Choosing N-representability conditions beyond P, Q and G: 8 electrons in 8 orbitals of trimethylaluminium with its C1–Al, Al–C3 and Al–C4 bonds stretched to 4.65 Å

Trimethylaluminium (C₃H₉Al, SMILES C[Al](C)C, with its heavy atoms numbered from the left), with its C1–Al, Al–C3 and Al–C4 bonds stretched from 1.99 to 4.65 Å. Bond lengths in Å: C4–H12 1.10. We keep 8 electrons in 8 atom-centred combinations of RHF/6-31G* orbitals, and freeze the other 32. They are 1 = sp(C4→H12), 2 = s(H12), 3 = s(Al), 4 = sp(C1), 5 = p(Al), 6 = sp(C3), 7 = sp(C4), 8 = p′(Al).

H = Σ h_pq E_pq + ½ Σ (pq|rs)(E_pq E_rs − δ_qr E_ps), where E_pq = a_p†a_q + b_p†b_q, and a and b annihilate up and down electrons. Our bounds are for this finite model, defined by these rounded integrals, with h_pq = h_qp, (pq|rs) = (qp|rs) = (rs|pq) and all others zero. Repulsion integrals under 3 were replaced by their mean field. All energies are in millihartree.
h11 = −1969, h22 = −1656, h33 = −1589, h44 = −1064, h55 = −1330, h66 = −1147, h77 = −1787, h88 = −1336, h12 = −421, h13 = 1, h14 = −1, h15 = −2, h16 = −1, h17 = −55, h18 = −3, h23 = −2, h25 = 2, h26 = −2, h27 = 44, h28 = 5, h34 = −6, h35 = 10, h36 = −5, h37 = −3, h38 = 32, h45 = 4, h46 = 12, h47 = −14, h48 = 3, h56 = −8, h57 = −3, h58 = −9, h67 = 6, h78 = −12
(11|11) = 794, (11|22) = 492, (11|33) = 113, (11|44) = 69, (11|55) = 111, (11|66) = 70, (11|77) = 546, (11|88) = 119, (22|22) = 812, (22|33) = 101, (22|44) = 63, (22|55) = 99, (22|66) = 68, (22|77) = 343, (22|88) = 105, (33|33) = 362, (33|44) = 124, (33|55) = 310, (33|66) = 126, (33|77) = 124, (33|88) = 311, (44|44) = 543, (44|55) = 121, (44|66) = 78, (44|77) = 74, (44|88) = 130, (55|55) = 298, (55|66) = 140, (55|77) = 122, (55|88) = 266, (66|66) = 590, (66|77) = 78, (66|88) = 121, (77|77) = 547, (77|88) = 130, (88|88) = 300
(12|12) = 14, (17|17) = 53, (27|27) = 7, (35|35) = 65, (38|38) = 65, (58|58) = 17
(11|12) = 8, (11|35) = −9, (11|37) = −3, (11|38) = −17, (11|47) = 8, (11|57) = 7, (11|58) = 5, (11|67) = 6, (11|78) = 9, (22|12) = 21, (22|17) = −9, (22|27) = −28, (22|35) = −6, (22|38) = −14, (22|58) = 3, (33|17) = 4, (33|27) = 3, (33|45) = 6, (33|48) = −9, (33|56) = −9, (33|57) = 6, (33|78) = 9, (44|35) = −11, (44|38) = 20, (44|45) = 5, (44|46) = 4, (44|47) = 5, (44|48) = −6, (44|58) = −7, (55|17) = 4, (55|27) = 3, (55|45) = 5, (55|48) = −6, (55|56) = −6, (55|57) = 5, (55|78) = 6, (66|35) = 24, (66|45) = −4, (66|46) = 6, (66|47) = 5, (66|56) = −4, (66|57) = −4, (66|67) = 5, (77|12) = −10, (77|17) = 11, (77|27) = 13, (77|35) = −11, (77|38) = −20, (77|47) = 6, (77|57) = 5, (77|58) = 7, (77|67) = 4, (77|78) = 6, (88|17) = 5, (88|27) = 3, (88|45) = 4, (88|48) = −7, (88|56) = −6, (88|57) = 4, (88|78) = 7
(12|27) = −4, (34|38) = −4, (35|36) = −4, (37|38) = 4

How cheaply can we bound the energy E of the lowest singlet to within 2? The variational 2-RDM (two-electron reduced density matrix) lower bound, or bootstrap, is a semidefinite program. Its unknowns are the one- and two-body moments (expectation values), and it minimizes ⟨H⟩ under conditions that the true state meets. The moments that it finds, the minimizer, need not be those of any state. They can be taken real, and averaged over spin rotations. We start with the sum rules ⟨N⟩ = 8, ⟨E_pq N⟩ = 8⟨E_pq⟩ and ⟨S²⟩ = 0, and with ⟨O†O⟩ ≥ 0 for every O that removes two electrons (the P condition), adds two (Q) or moves one (G). At each step we try further conditions, going on to larger ones, up to a limit, if none gains much. We shortlist them by their results, and from that list keep the cheapest that meets the target, or else the cheapest that gains at least nine tenths as much as the best.

For orbital 1, say, n1 = E11, m1 = 2 − n1, q1 = n1 − 1, S1 is its spin, and z1 and s1 project on zero and single occupation. A configuration lists the number of electrons in each orbital. The upper bound comes from a truncated configuration-interaction (CI) trial state, here multireference CISD (up to two electrons moved from 11211110, 20211110 or 02211110), at −8315.03. Its main configurations, with their weights rounded down, are 11211110 42.6%, 20211110 18.5%, 02211110 11.5%, 11210111 8.7%, 20210111 3.8%, 02210111 2.3%. We build several such states with the help of full CI, which is affordable here, and pick one with a small error. Full CI also guides the search, by showing how much is left to gain. Numbers are computed in floating point unless they are called proved. Proved bounds are rounded outwards. Unproved energies and gains can be off by 1 in their last digit, as we round them so that they add up. Working uses the printed numbers, an expectation value given without working uses the unrounded moments, and a 0 may be a small number rounded.

Step 1. P, Q and G give −8330.11, which leaves a gap of 15.08. We show a few of the moments, rounded, in units of 10⁻³. We mostly pick ones that differ a lot from the trial state's, or that a test below depends on.
moment | meaning | trial state | minimizer
z3 | s(Al) empty | 18 | 47
S3·S5 | spin correlation of s(Al) and p(Al) | 0 | 13
S3·S6 | spin correlation of s(Al) and sp(C3) | 0 | −9
S4·S7 | spin correlation of sp(C1) and sp(C4) | −548 | −379
S6·S7 | spin correlation of sp(C3) and sp(C4) | −24 | −113
E53² | a pair from s(Al) to p(Al) | −60 | −166
E83² | a pair from s(Al) to p′(Al) | −201 | −281
Against the trial state, the minimizer changes the terms of H that move no electrons by +14.6. Among the others, it saves most on moving a pair from s(Al) to p(Al) (−6.9), then a pair from s(Al) to p′(Al) (−5.2), then an electron from sp(C3) to sp(C4) (−3.4).

Erdahl's T1 condition is ⟨O†O + OO†⟩ ≥ 0 for any sum O of products of three annihilators. The three-body terms cancel. T2 is like T1, but for products of a creator followed by two annihilators. The negative eigenvalues of the whole T1 matrix, over spin orbitals, add up to −1809 in those units, with most weight on products of the orbitals 358 (9%), 348 (6%), 378 (5%) and 567 (5%). Those of T2 add up to −6451, led by 4†56 (2%), 7†56 (2%), 8†56 (2%) and 6†46 (2%).

To find the numbered tests, we scan thousands of simple inequalities at the minimizer, and pick a few that it breaks, favouring short ones with a large estimated gain.

(1) The spin of s(Al) can't pair fully with sp(C1), sp(C3) and sp(C4) at once. They have spin j ≤ 3/2, and its product with a spin ½ is at least −(j + 1)/2. So S3·(S4 + S6 + S7) ≥ −(5/4) s3.
⟨(5/4) s3 + S3·S4 + S3·S6 + S3·S7⟩ = (5/4)(4) + (−6) + (−9) + (−7) = −17, which is impossible. The trial state gives 1.4.

(2) The spin of p(Al) can couple to s(Al) only while that holds one electron, and S3·S5 is −¾ in a singlet and ¼ in a triplet. So S3·S5 ≤ ¼ s3.
⟨¼ s3 − S3·S5⟩ = ¼(4) − 13 = −12, which is impossible. The trial state gives 0.8.

T2′ extends T2 by letting each of its two squares add its own single annihilators, on any of the same orbitals, to O. Braces limit O to some orbitals. Three sets in braces give the orbitals for each of O's three factors. We can ask that a few orbitals have a positive reduced density matrix, with only the electron numbers and spins that the other orbitals can complete. Its higher moments are new unknowns, shared with any other condition on those orbitals. Occupation probabilities are only the diagonal of a density matrix: each pattern of up and down electrons on the orbitals gets a nonnegative probability.
A condition's cost is its number of Lagrange multipliers: one for an equation or inequality, and r(r + 1)/2 for each spin block with r rows, which makes 6304 for P, Q and G. Its least eigenvalue is that of its matrix at the current minimizer, in the moments' units, with a row for each distinct product of operators. Its gain is the rise in the bound when we add it and solve again. A density matrix has a row for each allowed state. Higher moments are chosen to make the least eigenvalue as large as possible, even where kept conditions share them.
To search for good orbitals for a type of condition, we estimate the gains of many choices, solve with up to three of the most promising, and list the best. Other candidates may just take the orbitals of a numbered test. In all we solve with 14 conditions, and list 8.
condition | cost | least eigenvalue | gain
T2 on {3,5} | 39 | −16 | 0.57
(2) for every choice of orbitals | 56 | – | 0.85
occupation probabilities of {3,5,6,7} | 136 | −0.16 | 0.95
T1 on {3,5,6,8} | 220 | −26 | 4.00
T1 on {3,6}{5,7}{6,7,8} | 246 | −51 | 3.27
T2′ on {4,5,6}†{4,6,7}{4,6,7} | 675 | −43 | 1.31
T2 on {3,4,5,6,7}†{3,6}{3,5,6} | 940 | −22 | 1.73
density matrix of {3,4,6,7} | 945 | −0.67 | 3.25
We keep T1 on {3,5,6,8}, and the gap falls to 11.08.

Step 2. The unit is now 10⁻⁴.
moment | meaning | trial state | minimizer
S4·S7 | spin correlation of sp(C1) and sp(C4) | −5478 | −3942
S6·S7 | spin correlation of sp(C3) and sp(C4) | −235 | −1199
E53² | a pair from s(Al) to p(Al) | −598 | −1276
E64n6 | an electron from sp(C1) to sp(C3), times electrons in sp(C3) | −545 | −1169
E46E84 | electrons from sp(C3) to sp(C1) and from sp(C1) to p′(Al) | −1386 | −3445

The negative eigenvalues of T1 add up to −14866, led by 358 (8%), 378 (5%), 467 (5%) and 348 (5%). Those of T2 add up to −58317, led by 4†56 (2%), 7†56 (2%), 5†46 (2%) and 5†67 (2%).

(3) This tests the amplitude for moving an electron from sp(C3) to p′(Al) with the T2′ operators u = E46a6, v = q4a6 and w = E48a6, writing (u,v) for ⟨u†v + vu†⟩.
(u,u) = ⟨½ − ½ s6 − ½ q4q6⟩ = 5000 − ½(9360) − ½(−56) = 348
(v,v) = ⟨1 − s4⟩ = 10000 − 9611 = 389
(w,w) = ⟨½ + ½ q4 − ½ q6 − ½ q4q6 − ½ q4n8 + ½ q6n8 − 2 S4·S8⟩ = 5000 + ½(193) − ½(458) − ½(−56) − ½(−47) + ½(52) − 2(−1224) = 7393
(u,v) = ⟨½ E64n6 − ½ E64m4⟩ = ½(−1169) − ½(−417) = −376
(u,w) = ⟨½ E86 − ½ E86m6 + ½ E46E84⟩ = ½(55) − ½(−14) + ½(−3445) = −1688
(v,w) = ⟨½ E84 − E84m4 + ½ E84q6⟩ = ½(1925) − 919 + ½(−118) = −15.5
For O = 5u + 3v + w, (O,O) = 25(348) + 9(389) + 7393 + 30(−376) + 10(−1688) + 6(−15.5) = −8659, which is impossible. The trial state gives 5483.

Doublet or quartet limits O to that spin.
We solve with 14 conditions, and list 9.
condition | cost | least eigenvalue | gain
(3) with any coefficients | 6 | −250 | 0.52
T2′ on {4}†{4,6}{6,8} | 97 | −197 | 0.64
density matrix of {1,2,7} | 105 | −4.2 | 1.44
occupation probabilities of {1,2,7,8} | 136 | −0.05 | 0.06
T1 on {6}{4,7}{3,4,5,6,7,8} | 199 | −439 | 2.71
T1 on {4,6,7,8} | 220 | −472 | 2.04
T1 on {3,6}{5,7}{6,7,8} | 246 | −437 | 1.57
T2 on {1,2,7} | 423 | −51 | 1.15
quartet T2 on {3,4,5,6,7,8}†{4,6,7}{5,6,7} | 666 | −407 | 0.93
We keep T1 on {6}{4,7}{3,4,5,6,7,8}, and the gap falls to 8.37.

Step 3.
moment | meaning | trial state | minimizer
z3 | s(Al) empty | 180 | 290
S4·S7 | spin correlation of sp(C1) and sp(C4) | −5478 | −4213
S6·S7 | spin correlation of sp(C3) and sp(C4) | −235 | −980
E53² | a pair from s(Al) to p(Al) | −598 | −1217
E83q7 | an electron from s(Al) to p′(Al), times excess electrons in sp(C4) | 28 | 179

The negative eigenvalues of T1 add up to −9166, led by 358 (10%), 348 (7%), 378 (5%) and 567 (4%). Those of T2 add up to −31875, led by 4†38 (2%), 3†34 (2%), 3†37 (2%) and 7†38 (2%).

(4) This tests the amplitude for moving an electron from s(Al) to p′(Al) with the T2′ operators u = a3E38, v = m3a8, w = q4a3 and x = q7a3.
(u,u) = ⟨m3 − z3 − 2 S3·S8⟩ = 297
(v,v) = ⟨m3 + 2 z3⟩ = 1195
(w,w) = ⟨1 − s4⟩ = 354
(x,x) = ⟨1 − s7⟩ = 579
(u,v) = ⟨½ m3 + z3⟩ = 598
(u,w) = ⟨E83q4⟩ = −135
(u,x) = ⟨E83q7⟩ = 179
(v,w) = ⟨½ E83q4⟩ = −67
(v,x) = ⟨½ E83q7⟩ = 90
(w,x) = ⟨q4q7⟩ = −74
For O = 6u − 3v + w − x, (O,O) = 36(297) + 9(1195) + 354 + 579 − 36(598) + 12(−135) − 12(179) − 6(−67) + 6(90) − 2(−74) = −1826, which is impossible. The trial state gives 770.

We solve with 13 conditions, and list 8.
condition | cost | least eigenvalue | gain
(4) with any coefficients | 10 | −42 | 0.18
T2 on {3,4} | 39 | −23 | 0.01
quartet T2 on {3,4,5,6,8}†{4,8}{5,8} | 120 | −96 | 0.10
T2′ on {3,5,6}†{3}{5,6} | 192 | −25 | 0.09
T1 on {1,2,7,8} | 220 | −55 | 1.28
T1 on {4,6,7,8} | 220 | −193 | 0.27
T1 on {3,5}{3,8}{4,5,7,8} | 281 | −158 | 1.74
density matrix of {3,4,7,8} | 945 | −3.8 | 1.14
The last addition has cut the gain of T1 on {4,6,7,8} from 2.04 to 0.27. We keep T1 on {3,5}{3,8}{4,5,7,8}, and the gap falls to 6.63.

Step 4.
moment | meaning | trial state | minimizer
S1·S2 | spin correlation of sp(C4→H12) and s(H12) | −4333 | −4359
S1·S7 | spin correlation of sp(C4→H12) and sp(C4) | 248 | 414
S4·S7 | spin correlation of sp(C1) and sp(C4) | −5478 | −4734
S6·S7 | spin correlation of sp(C3) and sp(C4) | −235 | −833
E53² | a pair from s(Al) to p(Al) | −598 | −968
Against the trial state, the minimizer changes the terms of H that move no electrons by +7.5. Among the others, it saves most on moving a pair from s(Al) to p(Al) (−2.4), then a pair from s(Al) to p′(Al) (−2.0), then an electron from sp(C4) to p′(Al) (−1.6).

The negative eigenvalues of T1 add up to −6649, led by 358 (7%), 567 (5%), 348 (4%) and 378 (4%). Those of T2 add up to −29169, led by 8†47 (2%), 7†47 (2%), 4†47 (2%) and 7†48 (2%).

(5) This tests the amplitude for moving an electron from s(H12) to sp(C4) with the T2′ operators u = a1E17, v = E27a2, w = n1a2 and x = m1a7.
(u,u) = ⟨½ − ½ q1 + ½ s1 − 2 S1·S7⟩ = 6592
(v,v) = ⟨½ + ½ q2 + ½ s2 − 2 S2·S7⟩ = 8325
(w,w) = ⟨2 + 2 q1 − s1⟩ = 16178
(x,x) = ⟨2 − 2 q1 − s1⟩ = 12105
(u,v) = ⟨−¼ + ¼ q1 − ¼ q2 + ¼ q1q2 + S1·S2⟩ = −7389
(u,w) = 0
(u,x) = ⟨1 − q1 − ½ s1⟩ = 6052
(v,w) = ⟨E72 + E72q1⟩ = −1331
(v,x) = ⟨−½ + ½ q1 − ½ q2 + ½ q1q2⟩ = −6060
(w,x) = 0
For O = 13u + 11v + w − x, (O,O) = 169(6592) + 121(8325) + 16178 + 12105 + 286(−7389) + 26(0) − 26(6052) + 22(−1331) − 22(−6060) − 2(0) = −16912, which is impossible. The trial state gives 4259.

We solve with 13 conditions, and list 8.
condition | cost | least eigenvalue | gain
occupation probabilities of {1,2,7,8} | 136 | −0.07 | 0.06
T1 on {7}{1,4,8}{2,4,7,8} | 174 | −203 | 1.27
T2′ on {4,7,8}†{4,7}{4,7} | 177 | −94 | 0.08
T1 on {1,2,7,8} | 220 | −47 | 1.20
T2′ on {1,2}†{1,2}{2,7} | 231 | −43 | 0.77
T2 on {1,2,7} | 423 | −47 | 1.15
T1 on {1,2,4,7,8} | 875 | −207 | 1.59
T2 on {4,5,6,7,8}†{4,7}{4,5,7} | 940 | −186 | 0.28
We keep T1 on {1,2,4,7,8}, and the gap falls to 5.04.

Step 5.
moment | meaning | trial state | minimizer
n8 | electrons in p′(Al) | 1972 | 2684
S4·S7 | spin correlation of sp(C1) and sp(C4) | −5478 | −4746
S6·S7 | spin correlation of sp(C3) and sp(C4) | −235 | −718
E53² | a pair from s(Al) to p(Al) | −598 | −955
E83² | a pair from s(Al) to p′(Al) | −2012 | −2297

The negative eigenvalues of T1 add up to −6060, led by 358 (8%), 378 (5%), 348 (4%) and 567 (4%). Those of T2 add up to −24503, led by 3†37 (2%), 3†34 (2%), 7†38 (2%) and 3†36 (2%).

We solve with 23 conditions, and list 12.
condition | cost | least eigenvalue | gain
density matrix of {3,5,6} | 105 | −4.4 | 0.29
T1 on {7}{1,4,8}{2,4,7,8} | 174 | 0 | 0.00
T1 on {1,2,6,7} | 220 | −27 | 0.13
T2 on {1,2,7} | 423 | −5.7 | 0.15
T2′ on {3,4}†{3,7}{4,5,8} | 673 | −39 | 0.07
T2 on {3}†{3,4,5,6,7,8}{3,4,5,6,7,8} | 786 | −41 | 0.12
T1 on {1,2,5,6,7} | 875 | −68 | 0.25
density matrix of {1,2,7,8} | 945 | −0.51 | 0.23
quartet T2 on {3,5,6,8}†{4,5,6,7}{3,5,6,7,8} | 1596 | −146 | 0.44
T2 on {1,2,7,8} | 2380 | −13 | 0.18
T1 on {3,4,5,6,7,8} | 2695 | −195 | 1.34
T2 on {3,4,5,6,7,8}†{3,4}{4,5,6,8} | 4998 | −158 | 0.45
We keep T1 on {3,4,5,6,7,8}, and the gap falls to 3.70.

Step 6.
moment | meaning | trial state | minimizer
S1·S5 | spin correlation of sp(C4→H12) and p(Al) | −21 | 25
S2·S5 | spin correlation of s(H12) and p(Al) | 15 | 42
S4·S7 | spin correlation of sp(C1) and sp(C4) | −5478 | −4918
S6·S7 | spin correlation of sp(C3) and sp(C4) | −235 | −625
E83² | a pair from s(Al) to p′(Al) | −2012 | −2320

The negative eigenvalues of T1 add up to −2829, led by 123 (6%), 126 (5%), 567 (4%) and 125 (4%). Those of T2 add up to −12844, led by 7†12 (2%), 6†12 (2%), 3†36 (2%) and 5†12 (2%).

(6) This tests the amplitude for moving an electron from sp(C4→H12) to sp(C4) with the T2 operators u = E51a2, v = E52a1, w = E52a7 and x = E57a1.
(u,u) = ⟨½ + ½ q1q2 − ½ q1q5 − ½ q2q5 − 2 S1·S5⟩ = 2899
(v,v) = ⟨½ + ½ q1q2 − ½ q1q5 − ½ q2q5 − 2 S2·S5⟩ = 2864
(w,w) = ⟨½ − ½ q2q5 + ½ q2q7 − ½ q5q7 − 2 S2·S5⟩ = 4875
(x,x) = ⟨½ − ½ q1q5 + ½ q1q7 − ½ q5q7 − 2 S5·S7⟩ = 6115
(u,v) = ⟨−¼ − ¼ q1q2 + ¼ q1q5 + ¼ q2q5 − S1·S2 + S1·S5 + S2·S5⟩ = 2928
(u,w) = ⟨½ E21E72 − ½ E51E75⟩ = −499
(u,x) = ⟨½ E12E71 − ½ E52E75⟩ = 278
(v,w) = ⟨½ E71q2 − ½ E71q5⟩ = 217
(v,x) = ⟨½ E72 + ½ E72q1 + E52E75⟩ = −337
(w,x) = ⟨−½ E51E25 + ½ E71E27⟩ = −661
For O = 9u − 9v + w − x, (O,O) = 81(2899) + 81(2864) + 4875 + 6115 − 162(2928) + 18(−499) − 18(278) − 18(217) + 18(−337) − 2(−661) = −19179, which is impossible. The trial state gives 7012. Mixing in 19179/26191 ≈ 73% of the trial state would repair it, so alone it can close at most that much of the gap.

We solve with 19 conditions, and list 12. From a long list like this one we also drop some at random, but never the best of all.
condition | cost | least eigenvalue | gain
(6) alone | 1 | – | 0.02
T1 on {1,2,5,6,7} | 875 | −50 | 0.25
density matrices of {1,2,4,7} and {1,2,5,7} | 1890 | −1.1 | 0.28
T2 on {1,2,5,7} | 2380 | −49 | 0.20
T1 on {1,2,7}{1,5,6,8}{1,2,3,6,7} | 2934 | −62 | 0.42
T2 on {3,4,5,6,7,8}†{3,4}{4,5,6,8} | 4998 | −39 | 0.16
quartet T2 on {3,4,5,6,8}†{1,4,5,6,7,8}{3,4,5,6,7,8} | 5565 | −92 | 0.38
T1 on {1,2,3,5,6,7,8} | 6958 | −69 | 0.54
T1 on {1,2,3,4,6,7}{1,2,3,4,6,7}{2,3,4,5,6,7,8} | 11428 | −82 | 0.72
all of T1 | 15792 | −84 | 0.81
T2′ on {3,4,5,6,7,8}†{3,5,6,7}{3,4,5,6,7,8} | 24480 | −98 | 0.78
T2 on {2,3,4,5,6,7,8} | 69874 | −114 | 0.85
We keep all of T1, and the gap falls to 2.89.

Step 7.
moment | meaning | trial state | minimizer
z3 | s(Al) empty | 180 | 239
S3·S6 | spin correlation of s(Al) and sp(C3) | −2 | 17
S4·S7 | spin correlation of sp(C1) and sp(C4) | −5478 | −4977
S6·S7 | spin correlation of sp(C3) and sp(C4) | −235 | −536
E83² | a pair from s(Al) to p′(Al) | −2012 | −2329
Against the trial state, the minimizer changes the terms of H that move no electrons by +6.47. Among the others, it saves most on moving a pair from s(Al) to p′(Al) (−2.06), then a pair from s(Al) to p(Al) (−1.56), then an electron from sp(C4) to p′(Al) (−0.84).

The negative eigenvalues of T2 add up to −2167, led by 3†38 (5%), 3†34 (4%), 3†35 (4%) and 3†36 (4%).

(7) The spin of sp(C3) can couple to s(Al) only while that holds one electron. So S3·S6 ≤ ¼ s3.
⟨¼ s3 − S3·S6⟩ = ¼(22) − 17 = −11.5, which is impossible. The trial state gives 7.3.

We solve with 7 conditions, and list 6.
condition | cost | least eigenvalue | gain
density matrix of {3,6} | 15 | −7.3 | 0.02
(7) for every choice of orbitals | 56 | – | 0.01
occupation probabilities of {3,4,5,6} | 136 | −0.01 | 0.00
T2 on {3,4,5,6,7,8} | 27531 | −58 | 0.43
T2′ on {2,3,4,5,6,7,8}†{2,3,4,5,6}{3,4,6,7,8} | 54362 | −58 | 0.61
T2 on {2,3,4,5,6,7,8} | 69874 | −60 | 0.51
We keep T2′ on {2,3,4,5,6,7,8}†{2,3,4,5,6}{3,4,6,7,8}, and the gap falls to 2.28.

Step 8.
moment | meaning | trial state | minimizer
S4·S7 | spin correlation of sp(C1) and sp(C4) | −5478 | −5074
S5·S6 | spin correlation of p(Al) and sp(C3) | −5643 | −5257
S6·S7 | spin correlation of sp(C3) and sp(C4) | −235 | −511
E53² | a pair from s(Al) to p(Al) | −598 | −757
E83² | a pair from s(Al) to p′(Al) | −2012 | −2330

The negative eigenvalues of T2 add up to −541, led by 3†13 (4%), 8†78 (4%), 3†35 (3%) and 7†12 (3%).

condition | cost | least eigenvalue | gain
quartet T2 on {1,2,4,5,7,8}†{1,3,4,5,6,7,8}{2,3,4,5,6,7,8} | 14196 | −5.6 | 0.02
T2′ on {3,4,5,6,8}†{3,4,5,6,7}{3,4,5,6,7,8} | 20428 | −3.4 | 0.11
T2 on {2,3,4,5,6,7,8} | 69874 | −11 | 0.04
We keep T2′ on {3,4,5,6,8}†{3,4,5,6,7}{3,4,5,6,7,8}, and the gap falls to 2.17.

We stop here, at our limit of eight steps.

These eight additions cost 94852, and fall short of the target. Leaving out each addition in turn would lose 0.00, 0.00, 0.00, 0.00, 0.00, 0.47, 0.05 and 0.11. For comparison, P, Q and G would leave 2.89 with all of T1 at a cost of 15792, or 2.63 with all of T2′ at a cost of 164856.

For the conditions that we kept, the Lagrange multipliers write H as a constant plus terms with nonnegative expectation values (a sum-of-squares certificate, too long to print). Rounding them and the trial state, checking in exact arithmetic and rounding the result outwards proves −8317.21 ≤ E ≤ −8315.03.
Evaluating the certificate in the trial state shows where the remaining gap is, rounded so as to add up: 0.11 in P, 0.99 in Q, 0.24 in G, 0.29 in all of T1, 0.29 in T2′ on {2,3,4,5,6,7,8}†{2,3,4,5,6}{3,4,6,7,8} and 0.25 in T2′ on {3,4,5,6,8}†{3,4,5,6,7}{3,4,5,6,7,8}. The other conditions have under 0.01 each. Full CI gives −8316.37, so 1.34 of the gap is the trial state's own error.